Second-order perturbation theory made rigorous: a lower bound on the ²P energy of Co²²⁺

In Co²²⁺, N = 5 electrons move around a fixed nucleus of charge Z = 27. In atomic units their nonrelativistic Hamiltonian is H = Σ h_i + Σ 1/r_ij, with h = −½∇² − Z/r and the second sum over the 10 pairs. We bound E, the lowest energy with total spin S = 1/2, orbital angular momentum L = 1 and even parity, in the continuum and not just in a basis set. H conserves those and the z components of S and L, so we fix them all. States and levels of H always mean those of this sector. Working is shown rounded, but the final bounds have been verified in interval arithmetic from the exact integrals. Bounds on E are rounded outwards, and the windows between them come from the printed numbers. Some other working uses unrounded values, so its last digits may not match, and a number printed as zero may only be small.

Shells and pairs
The levels of h are −Z²/2n², which is −364.5 for the K shell (1s) and −91.125 for the L shell (2s and 2p). Call everything orthogonal to them external, or X. There h ≥ −Z²/18 = −40.5. The lowest occupation of the shells is K²L³, with a one-electron energy of −(11/8)Z² = −1002.375. Its only ²P term comes from the configuration 1s² 2s 2p². Call it Φ. Here are the hydrogenic pair states ψ, with the mean number of pairs that Φ has in each. The last column is the squared norm of the part of ψ/r₁₂ in which both electrons are external.
pair | number | ⟨r₁₂⟩ | ⟨1/r₁₂⟩ | both external
1s² ¹S | 1 | 0.08102 | 16.88 | 140
1s2s ¹S | 1/2 | 0.2285 | 6.259 | 26.5
1s2s ³S | 3/2 | 0.2319 | 5.074 | 0.720
1s2p ¹P° | 1 | 0.1892 | 7.016 | 13.8
1s2p ³P° | 3 | 0.1993 | 6.095 | 3.19
2s² ¹S | 0 | 0.3135 | 4.061 | –
2s2p ¹P° | 3/2 | 0.2491 | 5.168 | 9.35
2s2p ³P° | 1/2 | 0.3299 | 3.586 | 1.16
2p² ¹S | 0 | 0.2530 | 5.854 | –
2p² ³P | 1 | 0.2674 | 4.430 | 2.63
2p² ¹D | 0 | 0.2616 | 4.999 | –
The pairs 2s² ¹S and 2p² ¹S have the same symmetry. The element between them is 0.06991 for r₁₂.

The upper bound
Summed over the pairs, the repulsion is 16.88 + (1/2)·6.259 + (3/2)·5.074 + 7.016 + 3·6.095 + (3/2)·5.168 + (1/2)·3.586 + 4.430 = 66.9, so the hydrogenic state has the energy −935.5. With Z − q in place of Z in its orbitals, it has −(11/8)(Z² − q²) + 2.477(Z − q). That is least at q = 0.901, and gives E ≤ −936.6. Hydrogenic orbitals with the separate charges 26.6 for 1s, 25.5 for 2s and 24.8 for 2p, made orthogonal in order of n, give E ≤ −937.3.

Floors under the other states
Bazley's inequality says that 1/r₁₂ ≥ Π(Π r₁₂ Π)⁻¹Π for any projector Π on pair states. For each pair we may choose Π according to where the other electrons are, since that commutes with everything that acts on the pair. Take Π to project on the KK, KL or LL pair states, whichever makes the number of K electrons 2. The resulting Hamiltonian conserves the occupation of the shells. With two K electrons, each pair within the K and L shells keeps a repulsion of 1/⟨r₁₂⟩. The exception is 2s² ¹S with 2p² ¹S, whose 2 × 2 matrix has to be inverted. That gives them 3.399 and 4.211, with −0.9392 between them. All other pairs keep nothing.

In K²L²X, the K and L electrons must have spin 0 or 1. Of such terms, 1s² 2s² with 1s² 2p² ¹S keeps the least repulsion, 12.34 + 4.376 + 3·4.312 + 3.399 = 33.1 in 1s² 2s², likewise 36.9 in 1s² 2p², and −0.9 between them. The lower eigenvalue of that matrix is 32.8. In the same way, each other occupation that occurs in the sector has a floor under its energy.
occupation | one-electron energy ≥ | lowest term | repulsion kept | floor
K²L²X | −951.8 | 1s² 2s² with 1s² 2p² ¹S | 32.8 | −918.9
K²LX² | −901.1 | 1s² 2s ²S | 21.0 | −880.1
KL⁴ | −729.0 | – | 0 | −729.0
KL³X | −678.4 | – | 0 | −678.4
KL²X² | −627.8 | – | 0 | −627.8
L⁵ | −455.6 | – | 0 | −455.6
L⁴X | −405.0 | – | 0 | −405.0
L³X² | −354.4 | – | 0 | −354.4
Of the remaining occupations that symmetry doesn't rule out, K²X³ has the lowest floor, −838.2.
Φ itself keeps a repulsion of 52.6, for an energy of −949.8. So far, then, E ≥ −949.8.

Treating Φ exactly
We needn't give up any repulsion in Φ. Let μ = ⟨Φ|H|Φ⟩ = −935.5, and let R = (H − μ)Φ be the residual. Divide the states orthogonal to Φ into parts, such that H is at least the operator that equals μ + g_c on part c, and let w_c be the squared norm of R in that part. For a state aΦ + Σ χ_c, completing the square in each χ_c gives
⟨H − μ + x⟩ ≥ x|a|² + Σ [2 Re(a⟨χ_c|R⟩) + (x + g_c)|χ_c|²] ≥ [x − Σ w_c/(x + g_c)]|a|².
So E ≥ μ − x whenever every x + g_c is positive and x ≥ Σ w_c/(x + g_c). This is the Feshbach–Schur, or Löwdin, bound. Each gap g_c is a floor less μ.

Since Φ is an eigenstate of Σ h_i, R is just the part of (Σ 1/r_ij)Φ that is orthogonal to Φ. Its weight in KL²X² is (1/2)·26.5 + (3/2)·0.720 + 13.8 + 3·3.19 = 37.7. Its weight in K²L²X can be estimated from the spherical mean Y(r) of the potential that an outer electron feels from the others. The external part of Y times its orbital has a squared norm of ⟨Y²⟩ less the part within K and L, which is 501.1 − 431.5 = 69.7 for 2s and 565.7 − 501.4 = 64.3 for 2p. That adds up to 198 over the outer electrons, and with exchange and the other moves it is 160. Its whole squared norm is the variance σ² = 438, and the lowest gap is g = 16.6. Temple's inequality would give x = σ²/g = 26.4. Our inequality with a single part needs x(x + 16.6) = 438, or x = 14.2. But not all of R lies at the lowest floor. With one part for each occupation, x = 7.6:
part | weight w | gap g | w/(x + g)
K²L²X | 160 | 16.6 | 6.6
K²LX² | 17.2 | 55.4 | 0.3
KL⁴ | 17.3 | 206.5 | 0.1
KL³X | 60.3 | 257.1 | 0.2
KL²X² | 37.7 | 307.7 | 0.1
L⁵ | 0.212 | 479.9 | 0.0
L⁴X | 5.48 | 530.5 | 0.0
L³X² | 140 | 581.1 | 0.2

Step 1
We can divide a part further by the hydrogenic shell n of its external electrons, counting the continuum as n = ∞. Beyond shell n, each has h ≥ −Z²/2(n + 1)². At each step we try separating the next shell wherever we can, as far as n = 4 for one external electron and n = 3 for two.

Fixing the angular momentum l of a lone external electron fixes the parity of the others and limits their L, which can rule out their lowest term. In each part of K²L²X that isn't yet divided by l, we try separating the l with the most weight among those that would raise the floor.

The Hamiltonian H′ behind the floors discards D = H − H′ ≥ 0, whose mean in Φ is Δ = 66.9 − 52.6 = 14.3. With P = |Φ⟩⟨Φ|, our bound amounts to dropping (1 − P)D(1 − P). If we drop (1 − τP)D(1 − τP) instead, R is multiplied by τ, and Φ loses (1 − τ)²Δ. Writing s = Σ w_c/(x + g_c), the condition becomes x ≥ (1 − τ)²Δ + τ²s, which at the best τ is x ≥ sΔ/(s + Δ).

Of the seven divisions that we try, we list the best two.
try | x falls by
separate n = 3 in K²L²X | 1.6
separate l = 1 in K²L²X | 0.2
use the discarded repulsion | 2.3
So we use the discarded repulsion. Then x = 5.2, with s = 8.3.

Step 2
Of the seven divisions that we try, we list the best three.
try | x falls by
separate n = 3 in K²L²X | 0.9
separate l = 1 in K²L²X | 0.1
separate n = 3 in K²LX² | 0.0
So we separate n = 3 in K²L²X. Then x = 4.3, with:
part | weight w | gap g | w/(x + g)
K²L²X with n = 3 for X | 51.6 | 16.6 | 2.5
K²L²X with n ≥ 4 for X | 108 | 34.3 | 2.8

Step 3
The floors don't need any repulsion in Φ. So where Π would put a pair's electron back in the L shell to make K²L³, we can instead project on pairs with that electron in shell n = 3. The largest eigenvalue of r₁₂ is under 13.62/Z with a K partner and 16.81/Z with an L partner, so that shell's floor in K²L²X rises by 27(2/13.62 + 2/16.81) = 7.2. But Φ then keeps only its KK repulsion, so Δ grows to 54.5.

Of the eight divisions that we try, we list the best three.
try | x falls by
separate l = 1 in K²L²X with n = 3 for X | 0.0
separate n = 4 in K²L²X | 0.2
separate n = 3 in K²LX² | 0.0
let the n = 3 electron of K²L²X feel the repulsion | −0.7
We keep a try only if it lowers x by at least 0.2, before rounding. Here none does, so we stop.

The proof
Take x = 4.4. The lowest gap of any state is 16.6, so every x + g_c is positive, and Σ w_c/(x + g_c) = 51.609/20.970 + 108.32/38.689 + 17.241/59.758 + 17.346/210.88 + 60.259/261.51 + 37.686/312.13 + 0.21243/484.26 + 5.4837/534.88 + 139.66/585.51 = 6.23. With Δ = 14.28, that makes sΔ/(s + Δ) = 4.34 ≤ x. So E ≥ μ − 4.4, with μ ≥ −935.5.

Result
−939.9 ≤ E ≤ −937.3. The window of 2.6 is 3.9% of the hydrogenic state's repulsion, where Bazley's inequality alone left 12.5. For comparison, we try the hydrogenic states of six other terms, each at its best q. Only 1s² 2s² 2p with 1s² 2p³ ²P° comes out below our window. It has a repulsion of 2.328Z, so with q = 0.846 its energy is at most −940.5. That proves that the lowest ²P state lies at least 0.6 above the lowest ²P° state.